20 strictly correlated electrons in a three-dimensional harmonic dot

In continuous three-dimensional space, 20 electrons have the angle-averaged density ρ of oscillator orbitals of unit length. By radial nodes and angular momentum, the occupations are 1 in (0, 0), 3 in (0, 1), 5 in (0, 2), 1 in (1, 0), 7 in (0, 3) and 3 in (1, 1). Pairs at distance d repel with w = 1/d. V is the least mean repulsion of any plan, a joint distribution of the 20 positions with density ρ.

Bounds on V are rounded outwards (lower ones down, upper ones up), and percentages come from the printed numbers unless stated otherwise.

A first bound uses only ∫r²ρ = 1·1.5 + 3·2.5 + 5·3.5 + 1·3.5 + 7·4.5 + 3·4.5 = 75. As Σ_{i<j} d² = 20Σ|r_i|² − |Σr_i|², the mean d² of the 190 pairs is at most (2/19)·75 ≈ 7.89, and since w is falling and convex in d², V is at least 190 times w at that d²: V ≥ 67.6.

Upper bounds. The mean number N(r) within r is 1, 2, … at r = 0.779, 0.991, 1.15, 1.28, 1.40, 1.50, 1.60, 1.69, 1.77, 1.85, 1.93, 2.01, 2.09, 2.18, 2.27, 2.37, 2.48, 2.63, 2.84. Cut ρ into 2000 thin shells of equal weight, deal them into 100 equally likely configurations, optimize each one's angles and rotate it at random. Placing electrons at N(r) = t, 1 + t, 2 + t, … for 0 < t < 1 gives V ≤ 80.366, the zigzag t, 2 − t, 2 + t, 4 − t, 4 + t, … gives 80.320, and annealing the deal gives 80.299 (14 s).

Lower bounds. Suppose w ≥ g = u(r) + u(r′) + Σ_{l≤L} K_l(r, r′) P_l(cos θ) at all radii and mutual angles θ, where each kernel K_l is positive semidefinite. Summed over all pairs and self-pairs, its term is a sum of squared multipole moments, which average at least those of ρ (zero for l > 0). So V ≥ 19∫ρu + ½∬ρρK₀ − ½Σ∫ρK_l(r, r). A semidefinite program finds g in 20 radial splines, and interval arithmetic checks it everywhere, lowering it slightly where needed. Gaps to the best plan are relative to its repulsion:
L | unknowns | V ≥ | gap | time | g at r = r′ = 1.9
0 | 210 | 55.189 | 31% | 7 s | 0.263
1 | 420 | 73.352 | 8.7% | 10 s | 0.372 + 0.170 cos θ
2 | 630 | 77.529 | 3.4% | 12 s | 0.406 + 0.223 cos θ + 0.080 P₂
3 | 840 | 79.547 | 0.94% | 13 s | 0.431 + 0.270 cos θ + 0.137 P₂ + 0.054 P₃
4 | 1050 | 80.080 | 0.27% | 14 s | 0.443 + 0.293 cos θ + 0.168 P₂ + 0.080 P₃ + 0.026 P₄
6 | 1470 | 80.222 | 0.096% | 23 s | 0.451 + 0.310 cos θ + 0.191 P₂ + 0.102 P₃ + 0.043 P₄ + 0.012 P₅
8 | 1890 | 80.224 | 0.093% | 27 s | 0.451 + 0.310 cos θ + 0.191 P₂ + 0.102 P₃ + 0.044 P₄ + 0.012 P₅
Terms of g under 0.0005 in size are left out.

So 80.224 ≤ V ≤ 80.299. What follows is uncertified. In the best plan, multipole fluctuations account for 2% of the unrounded gap (l = 1), 4% (l = 2), 6% (l = 3), 7% (l = 4) and 2% (l = 5). The rest is any other l, w − g on the plan's pairs, and discretization.

The bound's derivative approximates the Kantorovich potential v = δV/δρ; a trap −v would balance the repulsion. The last three columns are averages over the best plan, for an electron at r and for the count within r:
r | N(r) | ρ | v − v(3.2) | r² × outward force | distance to nearest neighbour | count's variance
0.46 | 0.20 | 0.51 | 5.47 | 0.21 | 1.3 | 0.2
0.66 | 0.61 | 0.51 | 5.25 | 0.57 | 1.4 | 0.2
1.1 | 2.66 | 0.43 | 4.52 | 2.44 | 1.4 | 0.4
1.4 | 4.99 | 0.37 | 3.86 | 4.58 | 1.4 | 0.3
1.6 | 7.01 | 0.34 | 3.39 | 6.22 | 1.4 | 0.4
1.8 | 9.35 | 0.30 | 2.89 | 7.99 | 1.5 | 0.5
1.9 | 10.60 | 0.28 | 2.65 | 8.85 | 1.5 | 0.4
2.1 | 13.09 | 0.22 | 2.17 | 10.46 | 1.6 | 0.9
2.3 | 15.35 | 0.15 | 1.70 | 11.89 | 1.6 | 0.7
2.5 | 17.15 | 0.097 | 1.27 | 13.03 | 1.7 | 1.3
3 | 19.45 | 0.019 | 0.323 | 15.20 | 2.0 | 0.3
3.2 | 19.76 | 0.0082 | 0 | 15.78 | 2.2 | 0.2

How closely the rounded series for g follow w at r = r′ = 1.9 (rounded and not yet lowered, they can slightly exceed it):
θ | w | L = 1 | L = 2 | L = 4 | L = 8
15° | 2.016 | 0.536 | 0.693 | 0.959 | 1.041
30° | 1.017 | 0.519 | 0.649 | 0.828 | 0.870
45° | 0.688 | 0.492 | 0.584 | 0.667 | 0.678
60° | 0.526 | 0.457 | 0.508 | 0.526 | 0.526
75° | 0.432 | 0.416 | 0.432 | 0.428 | 0.430
90° | 0.372 | 0.372 | 0.366 | 0.369 | 0.372
105° | 0.332 | 0.328 | 0.316 | 0.331 | 0.332
120° | 0.304 | 0.287 | 0.285 | 0.303 | 0.303
150° | 0.272 | 0.225 | 0.263 | 0.269 | 0.272
180° | 0.263 | 0.202 | 0.263 | 0.264 | 0.262

Each program's dual is a relaxed pair distribution. In any plan 20 + 2⟨Σ_{i<j} P_l(cos θ)⟩ is a mean square, but these distributions need to keep it nonnegative only for l ≤ L:
l | L = 1 | L = 2 | L = 4 | L = 8 | plan
1 | 0.3 | 0.02 | 0.1 | 0.1 | 0.1
2 | −166 | 1.4 | 0.2 | 0.2 | 0.2
3 | 48 | −166 | 4 | 3 | 4
4 | 154 | 150 | 3 | 5 | 2.6
5 | −14 | 13 | −61 | 1.6 | 1.1
6 | −84 | 123 | 124 | 13 | 17